# Anderson's bound from overlapping clusters, with boundary terms: 6 electrons in 5 orbitals of the molecule C=C(F)C(C)F with its C2–C4 bond stretched to 1.75 Å

The molecule C₄H₆F₂ (SMILES C=C(F)C(C)F, with its heavy atoms numbered from the left), with its C2–C4 bond stretched from 1.50 to 1.75 Å. Bond lengths in Å: C4–F6 1.38. We keep 6 electrons in 5 atom-centred combinations of RHF/6-31G* orbitals, and freeze the other 42. They are 1 = sp(C4→F6), 2 = sp(F6→C4), 3 = p(F6), 4 = sp(C2→C4), 5 = sp(C4→C2). Only the Coulomb integrals (pp|qq) and the larger exchange integrals (pq|pq) are kept, and the mean field of the others is included in h. Off-diagonal elements of h that are smaller than 40 millihartree are dropped.

H = Σ h_pq E_pq + ½ Σ (pq|rs) (E_pq E_rs − δ_qr E_ps), where E_pq = a†_p↑ a_q↑ + a†_p↓ a_q↓. It is defined by these rounded integrals, in units of 10 millihartree, with h_pq = h_qp and (pq|rs) = (qp|rs) = (rs|pq). Any others are zero.
h11 = −275, h22 = −407, h33 = −353, h44 = −203, h55 = −252, h12 = −48, h15 = −5, h25 = −5, h35 = 10, h45 = −32
(11|11) = 75, (11|22) = 55, (11|33) = 44, (11|44) = 34, (11|55) = 62, (22|22) = 116, (22|33) = 88, (22|44) = 25, (22|55) = 39, (33|33) = 90, (33|44) = 23, (33|55) = 33, (44|44) = 79, (44|55) = 45, (55|55) = 76
(15|15) = 6, (23|23) = 8

Proved bounds are rounded outwards, and the gaps between them come from the printed numbers. Means, estimates and other approximate numbers below are rounded one at a time, so a list of them can miss its exact total in the last digit, and one that shows as zero may just be small. The bounds and gains that are used to compare choices come from unrounded coefficients, so a proof with rounded ones can differ from them. Choices that are combined are tuned again together, so their gains do not simply add.

The aim is to bound the lowest energy E of 6 electrons from below. If H is a sum of terms H_c on small clusters, and each has the lowest level e_c, then every H_c − e_c is a sum of squares, and E ≥ Σ e_c. Let z1 = E_11 − 1 be the excess of electrons in orbital 1, S1 its spin, T12 = E_12 + E_21 a hop and P12 = (E_12² + E_21²)/2 a pair hop, and so on.

## A trial state

For an upper bound use a Gutzwiller state ψ. Start from the determinant with these molecular orbitals, given as unnormalized combinations of orbitals 1 to 5:
two electrons in each of (25, 50, 0, −2, 1), (0, 0, 50, 3, −3) and (1, 0, 0, 50, 37)
Expand it in occupations of the original orbitals, and multiply each term by g_p for every doubly occupied p, with g = (1, 0.7, 0.7, 0.6, 0.95).
Summing exactly over its determinants gives ⟨z⟩ ≈ (−0.41, 0.40, 0.98, 0.06, −0.04) and E ≤ −1269.56.

## Making H short-ranged

Choose a few clusters so that every hop and exchange integral lies in one, preferring those whose couplings are strong and share an orbital: A = {1, 2, 3, 5} and B = {1, 3, 4, 5}. We allow at most three clusters of four orbitals, and stop sooner if an extra one would add little in that respect.
In terms of the z, H has the constant −1049, the linear terms −45.5 z1 − 146 z2 − 124 z3 − 36.5 z4 − 38 z5, and the repulsion ½ Σ J_pq z_p z_q, with J_pq = (pp|qq) − ½ (pq|pq) for p ≠ q and J_pp = (pp|pp). An exchange integral also contributes (pq|pq)(P_pq − 2 S_p·S_q). The repulsion reaches beyond the clusters, so split it into a part that fits inside them and a long-ranged part W(z) that is a sum of squares when the charges add up to zero. The more is kept inside, the less is lost with W. Tuned numerically for clusters that share each term equally, and rounded, the part inside is
0.2 z1² + 22.8 z2² + 20.7 z3² + 13.6 z4² + 2.6 z5² − 17.4 z1 z2 − 11 z1 z3 + 4.4 z1 z4 + 21.8 z1 z5 + 32.2 z2 z3 + 6.4 z2 z5 − 16.6 z3 z4 − 15.1 z3 z5 − 16.2 z4 z5
Exact elimination shows that the rest, W, is nonnegative for charges that add up to zero. So W(z − m) ≥ 0 for m = (−0.4, 0.4, 1, 0, 0), which is near ⟨z⟩ and has the same sum as z. Dropping that square leaves W(z) − W(z − m), which has at most a constant and terms that are linear in z. Since Σ z = 1, we can also take a tuned chemical potential μ = −3.6 from every linear term and put it in the constant, which matters because the number of electrons in a cluster is not fixed. Then
H ≥ −1075.636 + 12.22 z1 − 91.4 z2 − 73.08 z3 + 4.86 z4 + 11.86 z5 + 0.2 z1² + 22.8 z2² + 20.7 z3² + 13.6 z4² + 2.6 z5² − 17.4 z1 z2 − 11 z1 z3 + 4.4 z1 z4 + 21.8 z1 z5 + 32.2 z2 z3 + 6.4 z2 z5 − 16.6 z3 z4 − 15.1 z3 z5 − 16.2 z4 z5 − 48 T12 − 5 T15 − 12 S1·S5 + 6 P15 − 16 S2·S3 + 8 P23 − 5 T25 + 10 T35 − 32 T45

## Equal shares

Divide each term about equally among the clusters that contain it:
HA = 6.1 z1 − 91.4 z2 − 36.5 z3 + 5.9 z5 + 0.1 z1² + 22.8 z2² + 10.3 z3² + 1.3 z5² − 17.4 z1 z2 − 48 T12 − 5.5 z1 z3 + 10.9 z1 z5 − 2.5 T15 − 6 S1·S5 + 3 P15 + 32.2 z2 z3 − 16 S2·S3 + 8 P23 + 6.4 z2 z5 − 5 T25 − 7.5 z3 z5 + 5 T35
HB = 6.12 z1 − 36.58 z3 + 4.86 z4 + 5.96 z5 + 0.1 z1² + 10.4 z3² + 13.6 z4² + 1.3 z5² − 5.5 z1 z3 + 4.4 z1 z4 + 10.9 z1 z5 − 2.5 T15 − 6 S1·S5 + 3 P15 − 16.6 z3 z4 − 7.6 z3 z5 + 5 T35 − 16.2 z4 z5 − 32 T45

| cluster | lowest level, rounded down, with its three best numbers of electrons |
| --- | --- |
| A | −118.42 with 4 (singlet); −118.4 with 5 (doublet); −118.39 with 6 (singlet) |
| B | −77.88 with 4 (singlet); −77.87 with 5 (doublet); −77.88 with 6 (singlet) |

So E ≥ −1075.636 − 118.42 − 77.88 = −1271.936.

## Where the clusters disagree

The bound can be low because we dropped a square, or because the separate ground states of the clusters fail to fit together into one state of all the electrons. To fit, they must at least agree about the orbitals that they share. We compare seven types of operator on those orbitals: charges, squared charges, products of charges, hops, spin couplings, pair hops and hops times charges, by which we mean (z_p + z_q) T_pq. Here are the means in those ground states, for up to three operators of each type, on which they differ most.

| operator | in each cluster | in ψ |
| --- | --- | --- |
| z1 | −0.46 in A, −0.99 in B | −0.41 |
| z3 | 0.55 in A, 0.99 in B | 0.98 |
| z5 | −0.55 in A, −0.03 in B | −0.04 |
| z1² | 0.57 in A, 0.99 in B | 0.53 |
| z3² | 0.59 in A, 0.99 in B | 0.98 |
| z5² | 0.58 in A, 0.39 in B | 0.37 |
| z1 z3 | −0.21 in A, −0.98 in B | −0.40 |
| T13 | 0.10 in A, 0.01 in B | 0.01 |
| P13 | −0.06 in A, 0.00 in B | 0.00 |
| z1 z5 | 0.20 in A, 0.03 in B | 0.01 |
| T15 | 0.10 in A, 0.14 in B | 0.10 |
| (z1 + z5) T15 | −0.06 in A, −0.09 in B | −0.02 |
| z3 z5 | −0.57 in A, −0.04 in B | −0.05 |
| T35 | −1.54 in A, −0.24 in B | −0.30 |
| S3·S5 | −0.31 in A, 0.00 in B | −0.01 |
| P35 | 0.16 in A, 0.00 in B | 0.01 |
| (z3 + z5) T35 | −0.01 in A, −0.14 in B | −0.18 |

Adding x times an operator to one cluster and taking it from another leaves the sum unchanged. To first order it raises the bound by x times the difference of the means, so it should be added where its mean is larger. But that holds only until another level of a cluster becomes its lowest, which can be almost at once, as tuning μ tends to leave two levels nearly tied. So the means are only a guide. Even operators that aren't in H can be moved.

Here is the bound when some types of operator may be moved in the best way, with μ and the split of the repulsion tuned again each time (computed, not proved). With exactly equal shares it is about −1271.85, and all the types together would give about −1269.91. To find which of them matter, add them one at a time, best first. Stop at four, or once all the rest would gain less than 1 millihartree or 8% of the remaining gap to the upper bound. Besides rounding, two things can make a proof fall short of these bounds: its tuning favours small coefficients, and leaves W a safety margin.

Alone: charges, −1270.05; squared charges, −1270.19; products of charges, −1270.76; hops, −1270.46; spin couplings, −1271.42; pair hops, −1271.73; hops times charges, −1271.06. Take the charges.

Adding next: squared charges, −1269.99; products of charges, −1270.01; hops, −1269.98; spin couplings, −1270.02; pair hops, −1270.04; hops times charges, −1270.02. Take the hops.

## A second bound

Tuned again for that choice, and rounded, the part inside is
40.4 z2² + 23.2 z3² + 31.5 z4² + 0.9 z5² − 14.8 z1 z3 − 10.8 z1 z4 − 14.8 z1 z5 + 45 z2 z3 − 15.1 z2 z5 − 6.7 z3 z4 − 25.8 z3 z5
Exact elimination shows that the new W is also nonnegative for charges that add up to zero. With the same m, and μ = 0.9,
H ≥ −1061.996 + 4.4 z1 − 115.82 z2 − 89.22 z3 − 15.62 z4 + 12.02 z5 + 40.4 z2² + 23.2 z3² + 31.5 z4² + 0.9 z5² − 14.8 z1 z3 − 10.8 z1 z4 − 14.8 z1 z5 + 45 z2 z3 − 15.1 z2 z5 − 6.7 z3 z4 − 25.8 z3 z5 − 48 T12 − 5 T15 − 12 S1·S5 + 6 P15 − 16 S2·S3 + 8 P23 − 5 T25 + 10 T35 − 32 T45

Letting the charges and hops move, and rounding, gives
HA = −3.3 z1 − 115.82 z2 − 68.7 z3 + 14.7 z5 + 40.4 z2² + 11.6 z3² + 0.5 z5² − 48 T12 − 7.4 z1 z3 − 7.4 z1 z5 − 3.5 T15 − 6 S1·S5 + 3 P15 + 45 z2 z3 − 16 S2·S3 + 8 P23 − 15.1 z2 z5 − 5 T25 − 12.9 z3 z5 + 5 T35
HB = 7.7 z1 − 20.52 z3 − 15.62 z4 − 2.68 z5 + 11.6 z3² + 31.5 z4² + 0.4 z5² − 7.4 z1 z3 − 10.8 z1 z4 − 7.4 z1 z5 − 1.5 T15 − 6 S1·S5 + 3 P15 − 6.7 z3 z4 − 12.9 z3 z5 + 5 T35 − 32 T45

| cluster | lowest level, rounded down, with its three best numbers of electrons |
| --- | --- |
| A | −147.98 with 4 (singlet); −148.03 with 5 (doublet); −147.99 with 6 (singlet) |
| B | −60.09 with 4 (singlet); −60.08 with 5 (doublet); −60.14 with 6 (singlet) |

So E ≥ −1061.996 − 148.03 − 60.14 = −1270.166.

The lower bound is at most 0.61 below the upper bound. Evaluating each nonnegative part in ψ shows where that slack lies.

| part | slack |
| --- | --- |
| the dropped square W(z − m) | 0.08 |
| cluster A, above its lowest level | 0.35 |
| cluster B, above its lowest level | 0.17 |
| rounding of the total and of the rows above | 0.01 |

## Result

So, rounding outwards, −1270.17 ≤ E ≤ −1269.56 is proved for this Hamiltonian. The window is 0.61 wide (about 6.1 millihartree). Diagonalizing in floating point gives E ≈ −1269.90, which isn't part of the proof.

# The same method for 6 electrons in 5 orbitals of the molecule C=C(F)C(C)F with its C2–C4 bond stretched to 2.05 Å

The molecule C₄H₆F₂ (SMILES C=C(F)C(C)F, with its heavy atoms numbered from the left), with its C2–C4 bond stretched from 1.50 to 2.05 Å. Bond lengths in Å: C4–F6 1.38. We keep 6 electrons in 5 atom-centred combinations of RHF/6-31G* orbitals, and freeze the other 42. They are 1 = sp(C4→F6), 2 = sp(F6→C4), 3 = p(F6), 4 = sp(C2→C4), 5 = sp(C4→C2). Only the Coulomb integrals (pp|qq) and the larger exchange integrals (pq|pq) are kept, and the mean field of the others is included in h. Off-diagonal elements of h that are smaller than 40 millihartree are dropped.

H = Σ h_pq E_pq + ½ Σ (pq|rs) (E_pq E_rs − δ_qr E_ps), where E_pq = a†_p↑ a_q↑ + a†_p↓ a_q↓. It is defined by these rounded integrals, in units of 10 millihartree, with h_pq = h_qp and (pq|rs) = (qp|rs) = (rs|pq). Any others are zero.
h11 = −268, h22 = −403, h33 = −350, h44 = −188, h55 = −240, h12 = −48, h15 = −5, h25 = −4, h35 = 10, h45 = −21
(11|11) = 74, (11|22) = 54, (11|33) = 44, (11|44) = 30, (11|55) = 59, (22|22) = 116, (22|33) = 88, (22|44) = 23, (22|55) = 38, (33|33) = 91, (33|44) = 21, (33|55) = 33, (44|44) = 73, (44|55) = 38, (55|55) = 69
(15|15) = 5, (23|23) = 8

The aim is to bound the lowest energy E of 6 electrons from below.

## A trial state

For an upper bound use a Gutzwiller state ψ. Start from the determinant with these molecular orbitals, given as unnormalized combinations of orbitals 1 to 5:
two electrons in each of (25, 50, 0, −2, 2), (0, 0, 50, 3, −4) and (1, 0, −1, 50, 31)
Expand it in occupations of the original orbitals, and multiply each term by g_p for every doubly occupied p, with g = (1, 0.7, 0.7, 0.5, 0.95).
Summing exactly over its determinants gives ⟨z⟩ ≈ (−0.41, 0.40, 0.97, 0.11, −0.08) and E ≤ −1224.87.

## Making H short-ranged

Choose a few clusters so that every hop and exchange integral lies in one, preferring those whose couplings are strong and share an orbital: A = {1, 2, 3, 5} and B = {1, 3, 4, 5}. We allow at most three clusters of four orbitals, and stop sooner if an extra one would add little in that respect.
In terms of the z, H has the constant −1027.5, the linear terms −46.5 z1 − 146 z2 − 122.5 z3 − 39.5 z4 − 40 z5, and the repulsion ½ Σ J_pq z_p z_q, with J_pq = (pp|qq) − ½ (pq|pq) for p ≠ q and J_pp = (pp|pp). An exchange integral also contributes (pq|pq)(P_pq − 2 S_p·S_q). The repulsion reaches beyond the clusters, so split it into a part that fits inside them and a long-ranged part W(z) that is a sum of squares when the charges add up to zero. Tuned numerically for clusters that share each term equally, and rounded, the part inside is
23.5 z2² + 19.8 z3² + 20.6 z4² + 4 z5² − 17.3 z1 z2 − 13 z1 z3 + 1.7 z1 z4 + 14.7 z1 z5 + 30.9 z2 z3 + 1.6 z2 z5 − 13.9 z3 z4 − 15.9 z3 z5 − 8.3 z4 z5
Exact elimination shows that the rest, W, is nonnegative for charges that add up to zero. So W(z − m) ≥ 0 for m = (−0.4, 0.4, 1, 0.1, −0.1), which is near ⟨z⟩ and has the same sum as z. Dropping that square leaves W(z) − W(z − m), which has at most a constant and terms that are linear in z. Since Σ z = 1, we can also take a tuned chemical potential μ = −6.7 from every linear term and put it in the constant, which matters because the number of electrons in a cluster is not fixed. Then
H ≥ −1056.977 + 14.77 z1 − 88.46 z2 − 67.36 z3 − 1.47 z4 + 11.97 z5 + 23.5 z2² + 19.8 z3² + 20.6 z4² + 4 z5² − 17.3 z1 z2 − 13 z1 z3 + 1.7 z1 z4 + 14.7 z1 z5 + 30.9 z2 z3 + 1.6 z2 z5 − 13.9 z3 z4 − 15.9 z3 z5 − 8.3 z4 z5 − 48 T12 − 5 T15 − 10 S1·S5 + 5 P15 − 16 S2·S3 + 8 P23 − 4 T25 + 10 T35 − 21 T45

## Equal shares

Divide each term about equally among the clusters that contain it:
HA = 7.4 z1 − 88.46 z2 − 33.7 z3 + 6 z5 + 23.5 z2² + 9.9 z3² + 2 z5² − 17.3 z1 z2 − 48 T12 − 6.5 z1 z3 + 7.3 z1 z5 − 2.5 T15 − 5 S1·S5 + 2.5 P15 + 30.9 z2 z3 − 16 S2·S3 + 8 P23 + 1.6 z2 z5 − 4 T25 − 8 z3 z5 + 5 T35
HB = 7.37 z1 − 33.66 z3 − 1.47 z4 + 5.97 z5 + 9.9 z3² + 20.6 z4² + 2 z5² − 6.5 z1 z3 + 1.7 z1 z4 + 7.4 z1 z5 − 2.5 T15 − 5 S1·S5 + 2.5 P15 − 13.9 z3 z4 − 7.9 z3 z5 + 5 T35 − 8.3 z4 z5 − 21 T45

| cluster | lowest level, rounded down, with its three best numbers of electrons |
| --- | --- |
| A | −115.26 with 4 (singlet); −115.23 with 5 (doublet); −115.24 with 6 (singlet) |
| B | −55.3 with 4 (singlet); −55.29 with 5 (doublet); −55.3 with 6 (singlet) |

So E ≥ −1056.977 − 115.26 − 55.3 = −1227.537.

## Where the clusters disagree

The bound can be low because we dropped a square, or because the separate ground states of the clusters fail to fit together into one state of all the electrons. Here are the means in those ground states, for up to three operators of each type, on which they differ most.

| operator | in each cluster | in ψ |
| --- | --- | --- |
| z1 | −0.48 in A, −0.99 in B | −0.41 |
| z3 | 0.42 in A, 0.98 in B | 0.97 |
| z5 | −0.42 in A, −0.08 in B | −0.08 |
| z1² | 0.58 in A, 0.99 in B | 0.53 |
| z3² | 0.46 in A, 0.98 in B | 0.97 |
| z5² | 0.46 in A, 0.35 in B | 0.34 |
| z1 z3 | −0.15 in A, −0.97 in B | −0.40 |
| T13 | 0.05 in A, 0.01 in B | 0.02 |
| P13 | −0.04 in A, 0.00 in B | 0.00 |
| z1 z5 | 0.14 in A, 0.07 in B | 0.03 |
| T15 | 0.09 in A, 0.18 in B | 0.12 |
| (z1 + z5) T15 | −0.05 in A, −0.13 in B | −0.03 |
| z3 z5 | −0.45 in A, −0.09 in B | −0.10 |
| T35 | −1.63 in A, −0.32 in B | −0.35 |
| S3·S5 | −0.40 in A, −0.01 in B | −0.01 |
| P35 | 0.17 in A, 0.01 in B | 0.01 |
| (z3 + z5) T35 | 0.00 in A, −0.20 in B | −0.21 |

Here is the bound when some types of operator may be moved in the best way, with μ and the split of the repulsion tuned again each time (computed, not proved). With exactly equal shares it is about −1227.43, and all the types together would give about −1225.25.

Alone: charges, −1225.43; squared charges, −1225.52; products of charges, −1226.09; hops, −1225.94; spin couplings, −1227.07; pair hops, −1227.33; hops times charges, −1226.48. Take the charges.

Adding next: squared charges, −1225.30; products of charges, −1225.38; hops, −1225.35; spin couplings, −1225.39; pair hops, −1225.42; hops times charges, −1225.40. Take the squared charges.

## A second bound

Tuned again for that choice, and rounded, the part inside is
5.6 z1² + 33.6 z2² + 23.1 z3² + 37.8 z4² + 16.6 z5² − 1.7 z1 z2 − 9.7 z1 z3 + 7.3 z1 z5 + 37.3 z2 z3 − 4.2 z2 z5 − 7.2 z3 z5 + 21.5 z4 z5
Exact elimination shows that the new W is also nonnegative for charges that add up to zero. With the same m, and μ = −5.2,
H ≥ −1050.397 + 7.64 z1 − 98.78 z2 − 77.22 z3 − 18.01 z4 + 0.67 z5 + 5.6 z1² + 33.6 z2² + 23.1 z3² + 37.8 z4² + 16.6 z5² − 1.7 z1 z2 − 9.7 z1 z3 + 7.3 z1 z5 + 37.3 z2 z3 − 4.2 z2 z5 − 7.2 z3 z5 + 21.5 z4 z5 − 48 T12 − 5 T15 − 10 S1·S5 + 5 P15 − 16 S2·S3 + 8 P23 − 4 T25 + 10 T35 − 21 T45

Letting the charges and squared charges move, and rounding, gives
HA = 2.5 z1 − 98.78 z2 − 58.2 z3 + 5.4 z5 + 5.6 z1² + 33.6 z2² + 11.5 z3² + 0.2 z5² − 1.7 z1 z2 − 48 T12 − 4.8 z1 z3 + 3.6 z1 z5 − 2.5 T15 − 5 S1·S5 + 2.5 P15 + 37.3 z2 z3 − 16 S2·S3 + 8 P23 − 4.2 z2 z5 − 4 T25 − 3.6 z3 z5 + 5 T35
HB = 5.14 z1 − 19.02 z3 − 18.01 z4 − 4.73 z5 + 11.6 z3² + 37.8 z4² + 16.4 z5² − 4.9 z1 z3 + 3.7 z1 z5 − 2.5 T15 − 5 S1·S5 + 2.5 P15 − 3.6 z3 z5 + 5 T35 + 21.5 z4 z5 − 21 T45

| cluster | lowest level, rounded down, with its three best numbers of electrons |
| --- | --- |
| A | −137.21 with 4 (singlet); −137.18 with 5 (doublet); −137.23 with 6 (singlet) |
| B | −37.81 with 4 (singlet); −37.8 with 5 (doublet); −37.88 with 6 (singlet) |

So E ≥ −1050.397 − 137.23 − 37.88 = −1225.507.

The lower bound is at most 0.64 below the upper bound.

| part | slack |
| --- | --- |
| the dropped square W(z − m) | 0.07 |
| cluster A, above its lowest level | 0.37 |
| cluster B, above its lowest level | 0.19 |
| rounding of the total and of the rows above | 0.01 |

## Result

So, rounding outwards, −1225.51 ≤ E ≤ −1224.87 is proved for this Hamiltonian. The window is 0.64 wide (about 6.4 millihartree). Diagonalizing in floating point gives E ≈ −1225.25, which isn't part of the proof.

# The same method for 6 electrons in 5 orbitals of the molecule C=C(F)C(C)F with its C2–C4 bond stretched to 3.45 Å

The molecule C₄H₆F₂ (SMILES C=C(F)C(C)F, with its heavy atoms numbered from the left), with its C2–C4 bond stretched from 1.50 to 3.45 Å. Bond lengths in Å: C4–F6 1.38. We keep 6 electrons in 5 atom-centred combinations of RHF/6-31G* orbitals, and freeze the other 42. They are 1 = sp(C4→F6), 2 = sp(F6→C4), 3 = p(F6), 4 = sp(C2→C4), 5 = p(C4→C2). Only the Coulomb integrals (pp|qq) and the larger exchange integrals (pq|pq) are kept, and the mean field of the others is included in h. Off-diagonal elements of h that are smaller than 40 millihartree are dropped.

H = Σ h_pq E_pq + ½ Σ (pq|rs) (E_pq E_rs − δ_qr E_ps), where E_pq = a†_p↑ a_q↑ + a†_p↓ a_q↓. It is defined by these rounded integrals, in units of 10 millihartree, with h_pq = h_qp and (pq|rs) = (qp|rs) = (rs|pq). Any others are zero.
h11 = −248, h22 = −390, h33 = −341, h44 = −145, h55 = −208, h12 = −47, h15 = −4, h35 = 10, h45 = −9
(11|11) = 74, (11|22) = 54, (11|33) = 44, (11|44) = 18, (11|55) = 55, (22|22) = 116, (22|33) = 89, (22|44) = 16, (22|55) = 37, (33|33) = 91, (33|44) = 15, (33|55) = 32, (44|44) = 63, (44|55) = 22, (55|55) = 56
(15|15) = 5, (23|23) = 8

The aim is to bound the lowest energy E of 6 electrons from below.

## A trial state

For an upper bound use a Gutzwiller state ψ. Start from the determinant with these molecular orbitals, given as unnormalized combinations of orbitals 1 to 5:
two electrons in each of (25, 50, 0, −1, 1), (0, 0, 25, 2, −3) and (1, 0, −1, 50, 15)
Expand it in occupations of the original orbitals, and multiply each term by g_p for every doubly occupied p, with g = (1, 0.7, 0.65, 0.2, 0.9).
Summing exactly over its determinants gives ⟨z⟩ ≈ (−0.40, 0.41, 0.95, 0.16, −0.12) and E ≤ −1127.79.

## Making H short-ranged

Choose a few clusters so that every hop and exchange integral lies in one, preferring those whose couplings are strong and share an orbital: A = {1, 2, 3, 5} and B = {1, 3, 4, 5}. We allow at most three clusters of four orbitals, and stop sooner if an extra one would add little in that respect.
In terms of the z, H has the constant −956.5, the linear terms −42.5 z1 − 140 z2 − 119.5 z3 − 42.5 z4 − 36.5 z5, and the repulsion ½ Σ J_pq z_p z_q, with J_pq = (pp|qq) − ½ (pq|pq) for p ≠ q and J_pp = (pp|pp). An exchange integral also contributes (pq|pq)(P_pq − 2 S_p·S_q). The repulsion reaches beyond the clusters, so split it into a part that fits inside them and a long-ranged part W(z) that is a sum of squares when the charges add up to zero. Tuned numerically for clusters that share each term equally, and rounded, the part inside is
0.3 z1² + 24.2 z2² + 16.7 z3² + 33.5 z4² + 4.6 z5² − 16.4 z1 z2 − 18.9 z1 z3 − 2.8 z1 z4 + 5.7 z1 z5 + 25.9 z2 z3 − 5.1 z2 z5 − 7.2 z3 z4 − 15.9 z3 z5 + 0.7 z4 z5
Exact elimination shows that the rest, W, is nonnegative for charges that add up to zero. So W(z − m) ≥ 0 for m = (−0.4, 0.4, 0.9, 0.2, −0.1), which is near ⟨z⟩ and has the same sum as z. Dropping that square leaves W(z) − W(z − m), which has at most a constant and terms that are linear in z. Since Σ z = 1, we can also take a tuned chemical potential μ = −9.2 from every linear term and put it in the constant, which matters because the number of electrons in a cluster is not fixed. Then
H ≥ −986.893 + 21.59 z1 − 79.74 z2 − 60.33 z3 − 18.17 z4 + 13.51 z5 + 0.3 z1² + 24.2 z2² + 16.7 z3² + 33.5 z4² + 4.6 z5² − 16.4 z1 z2 − 18.9 z1 z3 − 2.8 z1 z4 + 5.7 z1 z5 + 25.9 z2 z3 − 5.1 z2 z5 − 7.2 z3 z4 − 15.9 z3 z5 + 0.7 z4 z5 − 47 T12 − 4 T15 − 10 S1·S5 + 5 P15 − 16 S2·S3 + 8 P23 + 10 T35 − 9 T45

## Equal shares

Divide each term about equally among the clusters that contain it:
HA = 10.8 z1 − 79.74 z2 − 30.2 z3 + 6.8 z5 + 0.1 z1² + 24.2 z2² + 8.3 z3² + 2.3 z5² − 16.4 z1 z2 − 47 T12 − 9.4 z1 z3 + 2.9 z1 z5 − 2 T15 − 5 S1·S5 + 2.5 P15 + 25.9 z2 z3 − 16 S2·S3 + 8 P23 − 5.1 z2 z5 − 8 z3 z5 + 5 T35
HB = 10.79 z1 − 30.13 z3 − 18.17 z4 + 6.71 z5 + 0.2 z1² + 8.4 z3² + 33.5 z4² + 2.3 z5² − 9.5 z1 z3 − 2.8 z1 z4 + 2.8 z1 z5 − 2 T15 − 5 S1·S5 + 2.5 P15 − 7.2 z3 z4 − 7.9 z3 z5 + 5 T35 + 0.7 z4 z5 − 9 T45

| cluster | lowest level, rounded down, with its three best numbers of electrons |
| --- | --- |
| A | −110.2 with 4 (singlet); −110.23 with 5 (doublet); −110.29 with 6 (singlet) |
| B | −33.28 with 4 (singlet); −33.35 with 5 (doublet); −33.34 with 6 (singlet) |

So E ≥ −986.893 − 110.29 − 33.35 = −1130.533.

## Where the clusters disagree

The bound can be low because we dropped a square, or because the separate ground states of the clusters fail to fit together into one state of all the electrons. Here are the means in those ground states, for up to three operators of each type, on which they differ most.

| operator | in each cluster | in ψ |
| --- | --- | --- |
| z1 | −0.41 in A, −0.09 in B | −0.40 |
| z5 | 0.99 in A, −0.14 in B | −0.12 |
| z1² | 0.53 in A, 0.09 in B | 0.52 |
| z5² | 0.99 in A, 0.34 in B | 0.23 |
| z1 z3 | −0.41 in A, −0.09 in B | −0.39 |
| T13 | 0.02 in A, 0.05 in B | 0.02 |
| P13 | −0.03 in A, 0.00 in B | 0.00 |
| z1 z5 | −0.41 in A, −0.07 in B | 0.04 |
| T15 | 0.20 in A, 0.43 in B | 0.11 |
| S1·S5 | 0.00 in A, 0.05 in B | 0.00 |
| P15 | −0.04 in A, 0.02 in B | 0.00 |
| (z1 + z5) T15 | 0.07 in A, −0.15 in B | −0.05 |
| z3 z5 | 0.99 in A, −0.15 in B | −0.15 |
| T35 | 0.00 in A, −0.32 in B | −0.46 |
| (z3 + z5) T35 | 0.00 in A, −0.19 in B | −0.30 |

Here is the bound when some types of operator may be moved in the best way, with μ and the split of the repulsion tuned again each time (computed, not proved). With exactly equal shares it is about −1130.40, and all the types together would give about −1128.40.

Alone: charges, −1128.69; squared charges, −1128.80; products of charges, −1129.11; hops, −1129.21; spin couplings, −1130.06; pair hops, −1130.32; hops times charges, −1129.55. Take the charges.

Adding next: squared charges, −1128.52; products of charges, −1128.64; hops, −1128.58; spin couplings, −1128.64; pair hops, −1128.67; hops times charges, −1128.66. Take the squared charges.

Adding next: products of charges, −1128.49; hops, −1128.50; spin couplings, −1128.44; pair hops, −1128.51; hops times charges, −1128.49. Take the spin couplings.

## A second bound

Tuned again for that choice, and rounded, the part inside is
0.4 z1² + 26 z2² + 22.2 z3² + 47.4 z4² + 13.6 z5² − 14.5 z1 z2 − 15.8 z1 z3 − 2.6 z1 z4 + 1.6 z1 z5 + 29.8 z2 z3 − 9.3 z2 z5 + 7.7 z3 z4 − 5.6 z3 z5 + 23.6 z4 z5
Exact elimination shows that the new W is also nonnegative for charges that add up to zero. With the same m, and μ = −13.2,
H ≥ −984.219 + 21.67 z1 − 80.35 z2 − 68.5 z3 − 30.77 z4 + 5.5 z5 + 0.4 z1² + 26 z2² + 22.2 z3² + 47.4 z4² + 13.6 z5² − 14.5 z1 z2 − 15.8 z1 z3 − 2.6 z1 z4 + 1.6 z1 z5 + 29.8 z2 z3 − 9.3 z2 z5 + 7.7 z3 z4 − 5.6 z3 z5 + 23.6 z4 z5 − 47 T12 − 4 T15 − 10 S1·S5 + 5 P15 − 16 S2·S3 + 8 P23 + 10 T35 − 9 T45

Letting the charges, squared charges and spin couplings move, and rounding, gives
HA = 13.5 z1 − 80.35 z2 − 48.3 z3 + 5.4 z5 + 0.2 z1² + 26 z2² + 11.1 z3² + 0.3 z5² − 14.5 z1 z2 − 47 T12 − 7.9 z1 z3 + 0.8 z1 z5 − 2 T15 − 8.1 S1·S5 + 2.5 P15 + 29.8 z2 z3 − 16 S2·S3 + 8 P23 − 9.3 z2 z5 − 2.8 z3 z5 + 5 T35
HB = 8.17 z1 − 20.2 z3 − 30.77 z4 + 0.1 z5 + 0.2 z1² + 11.1 z3² + 47.4 z4² + 13.3 z5² − 7.9 z1 z3 − 2.6 z1 z4 + 0.8 z1 z5 − 2 T15 − 1.9 S1·S5 + 2.5 P15 + 7.7 z3 z4 − 2.8 z3 z5 + 5 T35 + 23.6 z4 z5 − 9 T45

| cluster | lowest level, rounded down, with its three best numbers of electrons |
| --- | --- |
| A | −125.04 with 4 (singlet); −125.01 with 5 (doublet); −125.01 with 6 (singlet) |
| B | −19.31 with 4 (singlet); −19.29 with 5 (doublet); −19.29 with 6 (singlet) |

So E ≥ −984.219 − 125.04 − 19.31 = −1128.569.

The lower bound is at most 0.78 below the upper bound.

| part | slack |
| --- | --- |
| the dropped square W(z − m) | 0.06 |
| cluster A, above its lowest level | 0.54 |
| cluster B, above its lowest level | 0.18 |

## Result

So, rounding outwards, −1128.57 ≤ E ≤ −1127.79 is proved for this Hamiltonian. The window is 0.78 wide (about 7.8 millihartree). Diagonalizing in floating point gives E ≈ −1128.40, which isn't part of the proof.